Density-matrix bounds for 1-chlorobutadiene (C₄H₅Cl) as the C1–C2 bond stretches, (8e, 8o)

The model geometry is planar Cs, with these bond lengths in Å: C1–C2 1.33; C2–C3 1.44; C3–C4 1.33; C4–Cl 1.72; C1–H1 1.08; C1–H2 1.08; C2–H3 1.08; C3–H4 1.08; C4–H5 1.08. Angles: C3–C2–C1 123°, C4–C3–C2 123°, Cl–C4–C3 123°, H3–C2–C1 120°, H1–C1–C2 122°, H2–C1–C2 122°, H4–C3–C2 117°, H5–C4–C3 123°. Dihedrals: C4–C3–C2–C1 180°, Cl–C4–C3–C2 180°, C3–C2–C1–H1 0°. From there C1–C2 is set to r = 1.1, 1.33, 1.6, 1.9, 2.3, 2.7 and 3.3 Å, the pieces moving rigidly. At each point H is the Coulomb Hamiltonian of 8 electrons in the 8 natural orbitals of a ¹A′ CASSCF/6-31G solution, with 19 inner orbitals (17 a′, 2 a″) kept full. This finite model is defined by its integrals in double precision, and its lower bounds say nothing about the continuum.

Orbitals at 1.33 Å (Cs labels; main atomic weights):
1 (a′): σ(C1–C2); C1 2p 32%, C2 2s 26%, C2 2p 22%
2 (a′): σ(C2–H3); C2 2p 51%, H3 1s 34%
3 (a″): π(C–C); C2 2p 38%, C3 2p 26%, C1 2p 24%
4 (a″): π(C1–C2, C3–C4); C4 2p 39%, C1 2p 26%, C3 2p 23%
5 (a″): π*(C1–C2, C3–C4); C4 2p 35%, C1 2p 27%, C3 2p 24%
6 (a″): π*(C–C); C2 2p 38%, C3 2p 27%, C1 2p 23%
7 (a′): σ*(C2–H3); H3 1s 44%, C2 2s 30%
8 (a′): σ*(C1–C2); C2 2p 38%, C1 2p 22%, C1 2s 21%

E(r) is H's lowest singlet eigenvalue, in millihartree (mEh) from −613.735 hartree. The correlation energy will mean its depth below the restricted Hartree–Fock solution of H that is reached from Φ, the closed-shell determinant of these orbitals with most weight in that state. How do the lower bounds hold up along this path, and do MP2 or coupled cluster fall below them?

Energy bounds are rounded outwards (lower ones down, upper ones up), and MP2, CCSD and CCSD(T) energies towards E. The bounds' gaps, and the percentages that follow, come from the printed numbers.

⟨H⟩ is linear in the one- and two-electron density matrices (the moments), so its minimum under conditions that every state obeys is a lower bound, here certified in interval arithmetic. The minimizing moments are called the optimum. With annihilators a, occupations n = a†a and their total N, ⟨B†B⟩ ≥ 0 for any linear combination B of monomials aa (D), a†a† (Q) or a†a (G). For aaa (T1) or a†aa (T2), the three-electron terms cancel in ⟨B†B + BB†⟩ ≥ 0. The moments are spin-invariant, and obey the sum rules ⟨X(N − 8)⟩ = ⟨XS_z⟩ = 0 for X = 1 or a†a.

Full CI gives the trial state Ψ (¹A′), which is numerically exact, so the gaps below are the lower bounds' own slack.
r | natural occupations | weight of Φ | correlation energy | E ≤
1.1 Å | 1.99 1.98 1.96 1.90 0.10 0.04 0.02 0.01 | 0.92 | 90.6 | 11.792
1.33 Å | 1.98 1.98 1.94 1.89 0.12 0.06 0.02 0.02 | 0.90 | 108 | −108.919
1.6 Å | 1.98 1.96 1.92 1.81 0.19 0.08 0.04 0.02 | 0.84 | 136 | −74.337
1.9 Å | 1.98 1.92 1.91 1.64 0.36 0.09 0.08 0.02 | 0.75 | 174 | 3.274
2.3 Å | 1.98 1.91 1.79 1.36 0.64 0.22 0.09 0.02 | 0.56 | 240 | 81.612
2.7 Å | 1.98 1.90 1.53 1.15 0.85 0.47 0.10 0.02 | 0.38 | 265 | 119.247
3.3 Å | 1.98 1.90 1.23 1.04 0.96 0.77 0.10 0.02 | 0.24 | 277 | 134.786

Lower bounds, with each gap as a share of the correlation energy:
r | DQ | DQG | DQG+T1 | DQG+T1+T2
1.1 Å | −189 (222%) | 4.84 (7.7%) | 10.277 (1.7%) | 11.687 (0.12%)
1.33 Å | −389 (259%) | −118.53 (8.9%) | −111.17 (2.1%) | −109.137 (0.20%)
1.6 Å | −515 (324%) | −87.64 (9.8%) | −77.89 (2.6%) | −74.835 (0.37%)
1.9 Å | −646 (373%) | −13.93 (9.9%) | −1.83 (2.9%) | 2.291 (0.56%)
2.3 Å | −743 (344%) | 63.33 (7.6%) | 75.74 (2.4%) | 80.311 (0.54%)
2.7 Å | −864 (371%) | 103.24 (6.0%) | 114.50 (1.8%) | 118.367 (0.33%)
3.3 Å | −1005 (411%) | 123.30 (4.1%) | 131.66 (1.1%) | 134.378 (0.15%)
mean seconds | 0.1 | 0.2 | 0.5 | 4.0

Next is the DQG optimum, uncertified. An eigenvalue is the least value of a condition's mean square over B with coefficients of norm 1 (– if above −10⁻⁵).
r | DQG gap | largest difference from Ψ's occupations | T1 eigenvalue | T2 eigenvalue | gap closed by T1
1.1 Å | 6.952 | 0.0051 | −0.0056 | −0.0093 | 78%
1.33 Å | 9.611 | 0.013 | −0.0071 | −0.012 | 77%
1.6 Å | 13.303 | 0.024 | −0.011 | −0.015 | 73%
1.9 Å | 17.204 | 0.015 | −0.016 | −0.021 | 70%
2.3 Å | 18.282 | 0.031 | −0.029 | −0.039 | 68%
2.7 Å | 16.007 | 0.045 | −0.035 | −0.058 | 70%
3.3 Å | 11.486 | 0.054 | −0.044 | −0.077 | 73%

At 1.33 Å, Ψ has the leading weights |22220000⟩ 0.896, |22202000⟩ 0.032, |22111100⟩ 0.029 (digits are occupations of that point's natural orbitals, in order). The DQG optimum violates T1, for example on orbitals 3 [π(C–C)], 4 [π(C1–C2, C3–C4)] and 5 [π*(C1–C2, C3–C4)]. Take B₁ = a₅↑a₃↓a₃↑ and B₂ = a₅↑a₄↓a₄↑ (braces are anticommutators).
rounded mean of | Ψ | DQG
{B₁†, B₁} = n₃↑n₃↓n₅↑ + (1−n₃↑)(1−n₃↓)(1−n₅↑) = 1 − n₃↑ − n₃↓ − n₅↑ + n₃↑n₃↓ + n₃↑n₅↑ + n₃↓n₅↑ | 0.0406 | 0.0479
{B₂†, B₂} = n₄↑n₄↓n₅↑ + (1−n₄↑)(1−n₄↓)(1−n₅↑) | 0.0115 | 0.0077
{B₁†, B₂} = [n₅↑ + (1−n₅↑)]a†₃↑a†₃↓a₄↓a₄↑ = a†₃↑a†₃↓a₄↓a₄↑ | 0.0175 | 0.0223
In the last column the cross term's size exceeds the Cauchy–Schwarz limit √(0.0479×0.0077) = 0.0192. For B = B₁ − 2B₂, ⟨B†B + BB†⟩ = 0.0479 + 4×0.0077 − 4×0.0223 = −0.0105, against 0.0166 in Ψ. Alone, this 2×2 block gives E ≥ −118.51, closing 0.2% of the gap.

That optimum also violates T2, for example on orbitals 1 [σ(C1–C2)], 2 [σ(C2–H3)], 3 [π(C–C)] and 7 [σ*(C2–H3)]. Take B₁ = a†₃↓a₇↓a₂↑ and B₂ = a†₃↓a₇↓a₁↑.
rounded mean of | Ψ | DQG
{B₁†, B₁} = n₂↑(1−n₃↓)n₇↓ + (1−n₂↑)n₃↓(1−n₇↓) = n₃↓ − n₂↑n₃↓ + n₂↑n₇↓ − n₃↓n₇↓ | 0.0041 | 0.0039
{B₂†, B₂} = n₁↑(1−n₃↓)n₇↓ + (1−n₁↑)n₃↓(1−n₇↓) | 0.0042 | 0.0001
{B₁†, B₂} = [(1−n₃↓)n₇↓ − n₃↓(1−n₇↓)]a†₂↑a₁↑ = −(n₃↓ − n₇↓)a†₂↑a₁↑ | 0.0022 | 0.0037
In the last column the cross term's size exceeds the Cauchy–Schwarz limit √(0.0039×0.0001) = 0.0006. For B = B₁ − B₂, ⟨B†B + BB†⟩ = 0.0039 + 0.0001 − 2×0.0037 = −0.0034, against 0.0039 in Ψ. Alone, this 2×2 block gives E ≥ −118.51, closing 0.2% of the gap.

At 2.3 Å, where the DQG gap is largest in mEh, Ψ has the leading weights |22220000⟩ 0.563, |22202000⟩ 0.229, |22111100⟩ 0.058. The DQG optimum violates T2, for example on orbitals 3 [σ(C1–C2)] and 4 [π(C1–C2)]. For B = a†₃↓a₄↑a₃↑, {B†, B} = n₃↑(1−n₃↓)n₄↑ + (1−n₃↑)n₃↓(1−n₄↑) = n₃↓ − n₃↑n₃↓ + n₃↑n₄↑ − n₃↓n₄↑ has the mean 0.005 in Ψ, but −0.012 in that optimum. Alone, this inequality gives E ≥ 64.18, closing 4.6% of the gap.

That optimum also violates T1, for example on orbitals 3 [σ(C1–C2)], 4 [π(C1–C2)] and 6 [σ*(C1–C2)]. For B = a₆↑a₄↑a₃↑, {B†, B} = n₃↑n₄↑n₆↑ + (1−n₃↑)(1−n₄↑)(1−n₆↑) = 1 − n₃↑ − n₄↑ − n₆↑ + n₃↑n₄↑ + n₃↑n₆↑ + n₄↑n₆↑ has the mean 0.002 in Ψ, but −0.009 in that optimum. Alone, this inequality gives E ≥ 63.64, closing 1.7% of the gap.

At 3.3 Å, Ψ has the leading weights |22220000⟩ 0.243, |22202000⟩ 0.216, |22111100⟩ 0.208. The DQG optimum violates T2, for example on orbitals 3 [σ(C1–C2)], 4 [π(C1–C2)], 5 [π*(C1–C2)] and 6 [σ*(C1–C2)]. Take B₁ = a†₄↓a₅↑a₃↑ and B₂ = a†₃↓a₆↑a₃↑.
rounded mean of | Ψ | DQG
{B₁†, B₁} = n₃↑(1−n₄↓)n₅↑ + (1−n₃↑)n₄↓(1−n₅↑) = n₄↓ − n₃↑n₄↓ + n₃↑n₅↑ − n₄↓n₅↑ | 0.375 | 0.439
{B₂†, B₂} = n₃↑(1−n₃↓)n₆↑ + (1−n₃↑)n₃↓(1−n₆↑) | 0.152 | 0.034
{B₁†, B₂} = −[n₃↑ + (1−n₃↑)]a†₃↓a†₅↑a₆↑a₄↓ = −a†₃↓a†₅↑a₆↑a₄↓ | 0.231 | 0.184
In the last column the cross term's size exceeds the Cauchy–Schwarz limit √(0.439×0.034) = 0.122. For B = B₁ − 2B₂, ⟨B†B + BB†⟩ = 0.439 + 4×0.034 − 4×0.184 = −0.161, against 0.059 in Ψ. Alone, this 2×2 block, the better of two tried, gives E ≥ 123.73, closing 3.7% of the gap.

MP2, CCSD (iterated from the CISD amplitudes) and CCSD(T) are floating-point values for the same H, on the restricted Hartree–Fock solution that Φ relaxes to. A value below a lower bound is marked with the first rung that shows it. A – means that the method was not run, the reference being too poor, or did not converge. A ? means that the printed bounds do not decide. Unmarked values lie above E.
r | HOMO–LUMO gap (hartree) | MP2 | CCSD | CCSD(T)
1.1 Å | 0.56 | 40.3 | 12.08 | 11.897
1.33 Å | 0.49 | −75.8 | −108.35 | −108.69
1.6 Å | 0.40 | −34.5 | −73.18 | −73.79
1.9 Å | 0.32 | 51.1 | 5.24 | 4.18
2.3 Å | 0.24 | 152.2 | 81.12 ? | 68.8 < DQG+T1
2.7 Å | 0.26 | 341.9 | – | –
3.3 Å | 0.27 | 375.6 | – | –
CCSD(T) is below this H's exact energy at 2.3 Å, by at least 80.311 − 68.8 = 11.511 mEh (4.8% of the correlation energy).

One point's lower bound and another's upper bound enclose E(3.3 Å) − E(1.33 Å), which the trial energies put at 243.705.
conditions | at least | at most | width over that
DQG | 123.30 − (−108.919) = 232.219 | 134.786 − (−118.53) = 253.316 | 8.7%
DQG+T1 | 131.66 − (−108.919) = 240.579 | 134.786 − (−111.17) = 245.956 | 2.2%
DQG+T1+T2 | 134.378 − (−108.919) = 243.297 | 134.786 − (−109.137) = 243.923 | 0.26%
DQG proves that 1.33 Å is the lowest of these points in this orbital space, whereas DQ cannot rule out 1.1 Å, 1.6 Å, 1.9 Å, 2.3 Å, 2.7 Å or 3.3 Å.